A moment bootstrap for the t–J model on a chain with triangles and five sites per cell at n = 3/10

Spin-½ electrons move on an infinite one-dimensional lattice with sites A, B, C, D and E in each cell, and the operators c are projected so that no site is doubly occupied. Each cell's bonds, with the far end's cell offset in brackets, are of three types:
  α: A–C, A–E, C–A(1), E–A(1)
  β: B–C, B–E, C–D, D–E
  γ: C–E
Coordination numbers are 4 for A, 2 for B and D, and 5 for C and E.

  H = Σ_bonds [−t T_ij + J(S_i·S_j − (1/4) n_i n_j)],

with T_ij = Σ_σ (c†_iσ c_jσ + h.c.), n_i = n_i↑ + n_i↓ and S_i the spin at i. Here t = −1 and J = 0.4. There are n = 3/10 electrons per site, or 3/2 per cell, and e is the ground-state energy per site. Which families of operators raise the lower bound on e most?

Bounds on e are rounded outwards (lower ones down, upper ones up), and a tiny safety margin can shift even round values. Gaps and percentages come from the rounded bounds.

For any operators O_a, the matrix ⟨O_a† O_b⟩ is positive semidefinite. The expectation values (moments) of a ground state averaged over the symmetries of H obey this. So the least energy of all symmetric moments that do, and that have the given density, is a lower bound, which a sum of squares certifies. Sites are named by position, so B1 is site B of cell 1. The equations of motion
  [c↑(A1), H] = [c↑(C0) + c↑(E0) + c↑(C1) + c↑(E1)] − 0.1 [n(C0) + n(E0) + n(C1) + n(E1)] c↑(A1) + 0.2([S(C0) + S(E0) + S(C1) + S(E1)]·σ c(A1))↑ − 0.5 n(A1) [c↑(C0) + c↑(E0) + c↑(C1) + c↑(E1)] + (S(A1)·σ [c(C0) + c(E0) + c(C1) + c(E1)])↑,
  [c↑(B0), H] = [c↑(C0) + c↑(E0)] − 0.1 [n(C0) + n(E0)] c↑(B0) + 0.2([S(C0) + S(E0)]·σ c(B0))↑ − 0.5 n(B0) [c↑(C0) + c↑(E0)] + (S(B0)·σ [c(C0) + c(E0)])↑,
  [c↑(C0), H] = [c↑(A0) + c↑(B0) + c↑(D0) + c↑(E0) + c↑(A1)] − 0.1 [n(A0) + n(B0) + n(D0) + n(E0) + n(A1)] c↑(C0) + 0.2([S(A0) + S(B0) + S(D0) + S(E0) + S(A1)]·σ c(C0))↑ − 0.5 n(C0) [c↑(A0) + c↑(B0) + c↑(D0) + c↑(E0) + c↑(A1)] + (S(C0)·σ [c(A0) + c(B0) + c(D0) + c(E0) + c(A1)])↑
suggest which O to try, with σ the Pauli matrices.

Positive density matrices on single bonds, kept throughout, give e ≥ −1.20001. At that optimum the amplitudes g = ⟨c†_i↑ c_j↑⟩ around site C have Σg² = 3 × 0.2143² + 2 × 0.1071² ≈ 0.161, within Pauli's limit ⟨n↑⟩(1 − ⟨n↑⟩) = 0.214 × 0.786 ≈ 0.168. Operators are taken from windows: those of radius 0 to 2, counted in bonds, around the sites A0 C0 hold 2, 8 and 13 sites. Taking as O every c_i and c†_i in the largest window gives −0.77389. That optimum has Σg² = 2 × 0.128² + 2 × 0.096² + 0.037² ≈ 0.053. The site is empty, spin up or spin down with probabilities 0.612, 0.194 and 0.194, and Cauchy–Schwarz limits Σg² to 0.612 × 0.194 ≈ 0.119. With windows of radius 0, 1 and 2 this bound is −1.20001, −0.79742 and −0.77389.

Upper bounds come from trial states. Uncorrelated sites, filled at random, have energy about −0.01620. A Fermi sea with one fixed spin direction on each site (a net spin of 0.15 per site) gives e ≤ −0.56549. Matrix-product states of bond dimension 16, 40 and 100 give e ≤ −0.68151, −0.68414 and −0.68467. A gap is the distance from a lower bound to −0.68467, relative to the energy −0.01620 + 0.68467 = 0.66847 gained over the uncorrelated sites.

Each round now tries every remaining family and keeps the best. One-site operators fill the window of radius 2, and the others that of radius 1, which has 12 bonds. Here a pair i, j is a bond; a triple i, j, k is any three connected sites; l is two bonds from i; ñ_i = n_i − 2/3. Adjoints and all spin components are included. The 5-site ρ is the density matrix of the sites A0 B0 C0 D0 E0. A ground state also has ⟨[H, O]⟩ = 0, which is tried for number-conserving O of low degree whose equation needs no new moments. Trials above a size limit were skipped. Each entry is the rise of the rounded lower bound, in percent of the distance 0.08922 from −0.77389 to the upper bound, and 0 stands for anything under 0.05.
family | new moments at first | round 1 | round 2 | round 3
{n_i, S_i, c†_i c_j} | 135 | 32.0 | 8.2 | 0.1
c_i c_j | 40 | 0 | 0.5 | 0
ñ_i c_j | 99 | 28.9 | 9.8 | not tried
S_i c_j | 144 | 67.7 | kept | kept
c†_i c_j c_k | 801 | 62.2 | 17.0 | kept
ñ_i ñ_j c_k | 375 | 7.8 | 9.1 | not tried
c†_i c_l | 52 | 0 | 0 | 0
S_i c_l | 139 | 13.7 | 9.2 | not tried
5-site ρ | 191 | 16.5 | 5.3 | 0.1
⟨[H, O]⟩ = 0 | 0 | no equations | no equations | 0.1
Once S_i c_j is in, the gain from c_i c_j grows from 0% to 0.5%. Most of what c†_i c_j c_k offered in round 1 is also supplied by S_i c_j. Most of what {n_i, S_i, c†_i c_j} offered in round 1 is also supplied by S_i c_j.

In the ladder each row adds to those above it. The last columns are some uncertified means at one optimum. Sums and limits use their unrounded values.
added | moments | largest matrix | seconds for this solve alone | lower bound | gap | T_ij on α | S_i·S_j on α | T_ij on β | T_ij on γ | S_i·S_j on γ | Σg² | its Cauchy–Schwarz limit
bonds only | 12 | 2 | <0.1 | −1.20001 | 77% | −0.857 | 0.000 | −0.429 | −0.857 | 0.000 | 0.161 | 0.122
c_i | 27 | 13 | <0.1 | −0.77389 | 13% | −0.512 | −0.104 | −0.384 | 0.146 | −0.236 | 0.053 | 0.119
S_i c_j | 171 | 37 | 0.1 | −0.71348 | 4.3% | −0.468 | −0.035 | −0.480 | 0.414 | −0.089 | 0.067 | 0.113
c†_i c_j c_k | 1147 | 163 | 7 | −0.69833 | 2.0% | −0.465 | −0.033 | −0.471 | 0.438 | −0.097 | 0.067 | 0.113
5-site ρ | 1234 | 163 | 12 | −0.69822 | 2.0% | −0.465 | −0.033 | −0.471 | 0.438 | −0.097 | 0.067 | 0.113

From the bound −0.69822 after round 3, leaving out c_i costs 0.08014; c†_i c_j c_k costs 0.01049; S_i c_j costs 0.00659; 5-site ρ costs 0.00011.

The gap 0.01355 of the best bound splits among the terms of H by the difference of their uncertified means:
term | coefficient per site | mean in the bound | in the best trial state | part of the gap
T_ij on α bonds | 0.8 | −0.46538 | −0.44757 | 0.01425
S_i·S_j on α bonds | 0.32 | −0.03261 | −0.02939 | 0.00103
n_i n_j on α bonds | −0.08 | 0.08448 | 0.08312 | 0.00011
T_ij on β bonds | 0.8 | −0.47116 | −0.46800 | 0.00253
S_i·S_j on β bonds | 0.32 | −0.02116 | −0.02450 | −0.00107
n_i n_j on β bonds | −0.08 | 0.02892 | 0.03414 | −0.00042
T_ij on γ bonds | 0.2 | 0.43797 | 0.42803 | −0.00199
S_i·S_j on γ bonds | 0.08 | −0.09654 | −0.10493 | −0.00067
n_i n_j on γ bonds | −0.02 | 0.12882 | 0.13992 | −0.00022

Result: −0.69822 ≤ e ≤ −0.68467, a gap of 2.0%. The best mean-field energy found, −0.56549, is too high by 0.11918 to 0.13273.